The 0⁺ sectors of a biexciton of mass ratio 1.5

Two holes (1, 2) of charge +1 and mass 1.5 and two electrons (3, 4) of charge −1 and mass 1 move in continuous three-dimensional space, with H = Σ pᵢ²/2mᵢ + Σᵢ<ⱼ qᵢqⱼ/rᵢⱼ, ħ = 1 and zero total momentum. The orbital function has L = 0 and even parity. A sector is named by its signs under exchange of the holes and of the electrons, +1 for a spin singlet and −1 for a triplet. Where does each sector's continuum start, and can levels be proved to lie below it?

Bounds are rounded outwards (lower ones down, upper ones up). Binding energies and percentages come from the printed trial energies and the exact thresholds, and are rounded down.

A trial energy proves binding if it's below the lowest breakup that the sector's symmetry allows. An exciton has the reduced mass 3/5, levels at (−3/10)/n², and ⟨r⟩ = 2.50 in 1s. Two 1s excitons need a relative angular momentum ℓ = 0. Exchanging both the holes and the electrons swaps them, so the product of the signs must be (−1)^ℓ = +1. Excitons in different states can be combined with any signs. A verified local energy (Barta) puts the trion with two holes above −0.3175 and that with two electrons above −0.3156, which is higher than any threshold below.

The trial functions are sums of 1, 4, 12, 35, 100 and 300 correlated Gaussians, projected on each sector, optimized under a growing cap on their widths and evaluated in ball arithmetic. A last basis of 450 is optimized for four levels. Mean distances are uncertified.

Sector (+1, +1): the signs' product is +1, and the threshold is 1s + 1s, at (−3/10)(1 + 1) = −3/5 ≈ −0.60000.
Upper bounds: −0.54897, −0.60407, −0.61824, −0.62010, −0.62026, −0.62027 (29 s).
Four Ritz values: −0.62027, −0.59997, −0.59989, −0.59973.
At least one level is bound, by at least 0.0202. The lowest trial energy is 3.37% below the threshold. Its lowest trial state has ⟨r⟩ = 4.85 (hole–hole), 3.70 (hole–electron) and 5.03 (electron–electron).

Sector (+1, −1): the signs' product is −1, and the threshold is 1s + 2s, at (−3/10)(1 + 1/4) = −3/8 ≈ −0.37500.
Upper bounds: −0.33638, −0.38445, −0.39362, −0.39536, −0.39556, −0.39557 (22 s).
Four Ritz values: −0.39557, −0.37497, −0.37490, −0.37487.
At least one level is bound, by at least 0.0205. The lowest trial energy is 5.48% below the threshold. Its lowest trial state has ⟨r⟩ = 5.77 (hole–hole), 6.98 (hole–electron) and 10.5 (electron–electron).

Sector (−1, +1): the signs' product is −1, and the threshold is 1s + 2s, at (−3/10)(1 + 1/4) = −3/8 ≈ −0.37500.
Upper bounds: −0.33822, −0.38459, −0.39639, −0.39852, −0.39875, −0.39877 (28 s).
Four Ritz values: −0.39877, −0.37498, −0.37493, −0.37484.
At least one level is bound, by at least 0.0237. The lowest trial energy is 6.33% below the threshold. Its lowest trial state has ⟨r⟩ = 9.61 (hole–hole), 6.65 (hole–electron) and 5.96 (electron–electron).

Sector (−1, −1): the signs' product is +1, and the threshold is 1s + 1s, at (−3/10)(1 + 1) = −3/5 ≈ −0.60000.
Upper bounds: −0.53220, −0.58300, −0.59790, −0.59950, −0.59966, −0.59996 (23 s).
Four Ritz values: −0.59998, −0.59992, −0.59982, −0.59964.
The best, −0.59998, isn't below the threshold, which neither proves nor excludes binding.

The trial energies for (+1, −1) and (−1, +1) lie above two 1s excitons, at −3/5, and would prove nothing without the symmetry argument.